Which solvable potential comes closest to the Morse potential in five dimensions?

In the continuum in five dimensions, H = −∇² + V(r) (ħ = 1, mass ½), with V(r) = 300(2e^(−2r) − 2e^(−r)). With n radial nodes, bound the levels (n = 0, ℓ = 0), (n = 1, ℓ = 0), (n = 0, ℓ = 2) and (n = 1, ℓ = 1) by pointwise comparison with solvable potentials. Errors, in brackets, are relative to the binding energy.

Bounds are rounded outwards (lower ones down, upper ones up). Errors and the gap come from the printed numbers.

Let U be V plus the centrifugal term. If U − W ≥ c everywhere, min–max puts each level above c plus W's level, and U − W ≤ c puts it below. Each c is proved in interval arithmetic, for rounded parameters. Only some of the forms tried are listed. On each side the last is the best, leaving aside any that barely improves on a simpler one. Errors are measured from the middle of the node count's interval.

For n = 0, ℓ = 0, U = 300(2e^(−2r) − 2e^(−r)) + 2/r², and a validated node count gives −133.714 < E < −133.713.
- The Coulomb form, W = s(s − 1)/r² − b/r, has the level −b²/(2n + 2s)². With s = 2 and b = 10.4: W = 2/r² − 10.4/r and U − W ≥ −135.69, tightest at r ≈ 0.76. Adding −(10.4/4)² ≈ −6.76 gives E ≥ −142.5 (6.6%).
- The Morse form, W = α²b²(e^(−2α(r − s)) − 2e^(−α(r − s))), has the level −α²(b − n − ½)² if b > n + ½, on the whole line, which only lowers it. With α = 1.2, s = 0.728 and b = 8.76: W = 110.502144[e^(−2.4(r − 0.728)) − 2e^(−1.2(r − 0.728))] and U − W ≥ −35.636, tightest at r ≈ 0.50 and 0.91. Adding −(1.2·8.26)² ≈ −98.248 gives E ≥ −133.89 (0.13%).
- From below, the search found no gain from moving s away from 2 in the Coulomb form.
- Kratzer, with s = 11.5 and b = 319: W = 120.75/r² − 319/r and U − W ≤ 64.83, tightest at r ≈ 0.78 and 3.0. Adding −(319/23)² ≈ −192.36 gives E ≤ −127.5 (4.6%).
- The pseudoharmonic form, W = s(s − 1)/r² + b²r², has the level b(4n + 2s + 1). With s = 3.75 and b = 6.1: W = 10.3125/r² + 37.21r² and U − W ≤ −185.042, tightest at r ≈ 0.60 and 1.0. Adding 6.1·8.5 ≈ 51.850 gives E ≤ −133.19 (0.39%).
The gap is 0.52%. This is how far the two best curves lie from U:
r | 0.41 | 0.59 | 0.79 | 1 | 1.3
probability inside r | 2% | 15% | 49% | 83% | 99%
Morse, below | 0.25 | 0.07 | 0.05 | 0.04 | 1.11
pseudoharmonic, above | 4.59 | 0.02 | 0.22 | 0.01 | 1.72

For n = 1, ℓ = 0, U = 300(2e^(−2r) − 2e^(−r)) + 2/r², and a validated node count gives −110.715 < E < −110.714.
- Coulomb, with s = 2 and b = 22: W = 2/r² − 22/r and U − W ≥ −121.1, tightest at r ≈ 0.83. Adding −(22/6)² ≈ −13.4 gives E ≥ −135 (22%).
- Morse, with α = 1.1, s = 0.731 and b = 10.4: W = 130.8736[e^(−2.2(r − 0.731)) − 2e^(−1.1(r − 0.731))] and U − W ≥ −15.315, tightest at r ≈ 0.55 and 1.2. Adding −(1.1·8.9)² ≈ −95.844 gives E ≥ −111.16 (0.40%).
- Kratzer, with s = 12 and b = 337: W = 132/r² − 337/r and U − W ≤ 69.8, tightest at r ≈ 0.83 and 2.9. Adding −(337/26)² ≈ −168.0 gives E ≤ −98 (11%).
- Pseudoharmonic, with s = 3.5 and b = 5.74: W = 8.75/r² + 32.9476r² and U − W ≤ −178.41, tightest at r ≈ 0.49 and 1.2. Adding 5.74·12 ≈ 68.88 gives E ≤ −109.5 (1.1%).

For n = 0, ℓ = 2, U = 300(2e^(−2r) − 2e^(−r)) + 12/r², and a validated node count gives −117.895 < E < −117.894.
- Coulomb, with s = 4 and b = 35.6: W = 12/r² − 35.6/r and U − W ≥ −105.22, tightest at r ≈ 0.90. Adding −(35.6/8)² ≈ −19.80 gives E ≥ −125.1 (6.1%).
- Morse, with α = 1.3, s = 0.856 and b = 7.47: W = 94.303521[e^(−2.6(r − 0.856)) − 2e^(−1.3(r − 0.856))] and U − W ≥ −35.99, tightest at r ≈ 0.72 and 1.1. Adding −(1.3·6.97)² ≈ −82.102 gives E ≥ −118.10 (0.17%).
- Pseudoharmonic, with s = 5.03 and b = 6.09: W = 20.2709/r² + 37.0881r² and U − W ≤ −184.874, tightest at r ≈ 0.60 and 1.0. Adding 6.09·11.06 ≈ 67.355 gives E ≤ −117.51 (0.33%).
- The Pöschl–Teller form, W = α²s(s − 1)/sinh²(αr) − α²b(b + 1) sech²(αr), has the level −α²(b − s − 2n)² if b > s + 2n. With α = 0.47, s = 5.31 and b = 32.4: W = 5.05553949/sinh²(0.47r) − 239.049144 sech²(0.47r) and U − W ≤ 44.396, tightest at r ≈ 0.74 and 1.1. Adding −(0.47·27.09)² ≈ −162.111 gives E ≤ −117.71 (0.16%).

For n = 1, ℓ = 1, U = 300(2e^(−2r) − 2e^(−r)) + 6/r², and a validated node count gives −103.642 < E < −103.641.
- Coulomb, with s = 3 and b = 36.1: W = 6/r² − 36.1/r and U − W ≥ −104.7, tightest at r ≈ 0.90. Adding −(36.1/8)² ≈ −20.4 gives E ≥ −126 (22%).
- Pöschl–Teller, with α = 0.47, s = 3 and b = 27.4: W = 1.3254/sinh²(0.47r) − 171.895544 sech²(0.47r) and U − W ≥ −0.23, tightest at r ≈ 0.99 and ∞. Adding −(0.47·22.4)² ≈ −110.84 gives E ≥ −111.1 (7.2%).
- Morse, with α = 1.2, s = 0.791 and b = 8.98: W = 116.122176[e^(−2.4(r − 0.791)) − 2e^(−1.2(r − 0.791))] and U − W ≥ −23.552, tightest at r ≈ 0.56 and 1.3. Adding −(1.2·7.48)² ≈ −80.569 gives E ≥ −104.13 (0.47%).
- Pseudoharmonic, with s = 4.1 and b = 5.73: W = 12.71/r² + 32.8329r² and U − W ≤ −178.21, tightest at r ≈ 0.49 and 1.2. Adding 5.73·13.2 ≈ 75.64 gives E ≤ −102.5 (1.1%).
- Pöschl–Teller, with α = 0.43, s = 4.39 and b = 36.5: W = 2.75170029/sinh²(0.43r) − 253.081875 sech²(0.43r) and U − W ≤ 64.629, tightest at r ≈ 0.59 and 1.3. Adding −(0.43·30.11)² ≈ −167.633 gives E ≤ −103.00 (0.62%).

By these comparisons, the step from (n = 0, ℓ = 2) up to (n = 1, ℓ = 0) is between 6.5 and 8.6, which proves their order.